Weighted Anderson clusters for a spin-(½, ½, 1, ½) Heisenberg strip with four sites, one pentagon and one pendant spin per cell

Each cell n ∈ ℤ has spins aₙ, bₙ, cₙ and dₙ of lengths ½, ½, 1 and ½ (ħ = 1), and

H = Σₙ [aₙ·bₙ + aₙ·dₙ + cₙ·aₙ₊₁ + 2 (cₙ·cₙ₊₁ + dₙ·cₙ₊₁)].

Bound the ground-state energy per cell, e, by sharing each coupling among its copies in a finite cluster, equally and then optimally.

Gaps come from the printed, rounded bounds.

If the translates of K add up to H, then e is at least K's lowest level. All bounds are verified and rounded outwards. On the consecutive sites c₁, d₁, a₂, b₂, c₂, d₂ (written c₁…d₂), equal shares give

K = a₂·b₂ + a₂·d₂ + c₁·a₂ + 2 (c₁·c₂ + d₁·c₂).

The sectors of K begin at −5.886 for total spin 0 (6 multiplets), −6.352 for 1 (13), −4.439 for 2 (11), −1.200 for 3 (5) and 4 for 4 (1). So e ≥ −6.352.

On d₁…d₃, equal shares give

K = (1/2) (a₂·b₂ + a₃·b₃ + a₂·d₂ + a₃·d₃) + c₂·a₃ + 2 c₂·c₃ + d₁·c₂ + d₂·c₃.

The lowest sectors of K begin at −6.174 for total spin ½ (62 multiplets), −5.787 for 3/2 (83), −5.245 for 5/2 (62) and −4.049 for 7/2 (29). So e ≥ −6.174.

The lowest multiplet has ⟨a₂·b₂⟩ = −0.71 and ⟨a₃·b₃⟩ = −0.42; ⟨a₂·d₂⟩ = −0.18 and ⟨a₃·d₃⟩ = −0.42; ⟨d₁·c₂⟩ = −0.75 and ⟨d₂·c₃⟩ = −0.81. To first order, moving part of a positive coupling to a copy with a higher mean raises the level. Optimizing and rounding gives

K = 0.1 a₂·b₂ + 0.9 a₃·b₃ + 0.5 a₂·d₂ + 0.5 a₃·d₃ + c₂·a₃ + 2 c₂·c₃ + 1.1 d₁·c₂ + 0.9 d₂·c₃.

The lowest sectors of K begin at −6.113 for total spin ½, −5.993 for 3/2, −5.335 for 5/2 and −4.112 for 7/2. So e ≥ −6.113. This cluster's −6.112 in the table below uses the shares before rounding.

Matrix-product states of bond dimension χ give e ≤ −4.098 (χ = 2), −4.734 (χ = 4), −4.878 (χ = 8), −4.924 (χ = 16), −4.935 (χ = 32) and −4.938 (χ = 48). For 10 of the 20 clusters tried, picked by their results, the table has the lower bound with equal shares, that level's total spin, and the bound with optimized shares. A gap is the distance to −4.938 as a fraction of |e| ≈ 4.938.

cluster | spins | states | equal shares | total spin | gap | optimized | gap | time
c₁…d₂ | 6 | 144 | −6.352 | 1 | 29% | −6.352 | 29% | 0.02 s
c₁…a₃ | 7 | 288 | −6.245 | 3/2 | 26% | −6.245 | 26% | 0.03 s
d₁…c₃ | 8 | 576 | −6.203 | 0 | 26% | −6.203 | 26% | 0.04 s
a₁…a₃ | 9 | 1152 | −6.206 | 3/2 | 26% | −6.157 | 25% | 0.07 s
b₁…b₃ | 9 | 1152 | −6.363 | degenerate | 29% | −6.244 | 26% | 0.06 s
d₁…d₃ | 9 | 1152 | −6.174 | ½ | 25% | −6.112 | 24% | 0.09 s
c₁…c₃ | 9 | 1728 | −5.356 | 1 | 8.5% | −5.304 | 7.4% | 0.1 s
b₁…c₃ | 10 | 3456 | −5.356 | degenerate | 8.5% | −5.304 | 7.4% | 0.2 s
b₁…d₃ | 11 | 6912 | −5.516 | degenerate | 12% | −5.304 | 7.4% | 0.7 s
d₁…c₄ | 12 | 13824 | −5.481 | ½ | 11% | −5.294 | 7.2% | 2 s

So −5.294 ≤ e ≤ −4.938. The lower bound comes from the row d₁…c₄, whose shares are listed below. The cluster b₁…b₃, which cuts a₁·b₁, a₁·d₁, c₀·c₁, d₀·c₁ on the left and a₃·d₃, c₂·c₃, d₂·c₃ on the right, leaves an optimized gap of 1.306, which is 3.6 times the 0.366 of c₁…c₃, which cuts a₁·d₁, c₀·c₁, d₀·c₁ on the left and a₃·d₃, c₃·a₄, c₃·c₄ on the right. On c₁…c₃ optimizing gains 0.052. With the rest kept equal, reweighting aₙ·bₙ and cₙ·aₙ₊₁ alone recovers 3% of the unrounded gain; cₙ·cₙ₊₁ and dₙ·cₙ₊₁ alone, 70% (separate gains need not add up).

On d₁…c₄, the rounded shares below, listed from left to right, prove e ≥ −5.294. At the optimum, some state of the lowest level gives all copies of a term one mean. The means are uncertified.

term | copies' means at equal shares | new shares | common mean at the optimum | trial state
aₙ·bₙ | −0.50, −0.62, −0.63 | 0.04, 0.82, 0.14 | −0.602 | −0.698
aₙ·dₙ | −0.44, 0.02 | 0.08, 0.92 | −0.179 | −0.027
cₙ·aₙ₊₁ | −0.45, −0.42 | 0.68, 0.32 | −0.357 | −0.276
cₙ·cₙ₊₁ | −1.33, −1.36 | 1, 1 | −1.270 | −1.145
dₙ·cₙ₊₁ | −0.88, −0.53, −0.93 | 0.22, 1.39, 0.39 | −0.808 | −0.824

With coupling J on cₙ·cₙ₊₁ and dₙ·cₙ₊₁, the cluster d₁…d₃ has these rounded best shares. The upper bounds use χ ≤ 16.

J | equal-share bound | shares of aₙ·bₙ | aₙ·dₙ | dₙ·cₙ₊₁ | e ≥ | e ≤
0.5 | −2.692 | 0.05, 0.95 | 0.1, 0.9 | 0.3, 0.2 | −2.601 | −2.103
1 | −3.813 | 0.1, 0.9 | 0.3, 0.7 | 0.5, 0.5 | −3.748 | −2.994
3 | −8.601 | 0.1, 0.9 | 0.6, 0.4 | 1.6, 1.4 | −8.532 | −6.906
4 | −11.056 | 0.1, 0.9 | 0.6, 0.4 | 2.1, 1.9 | −10.981 | −8.904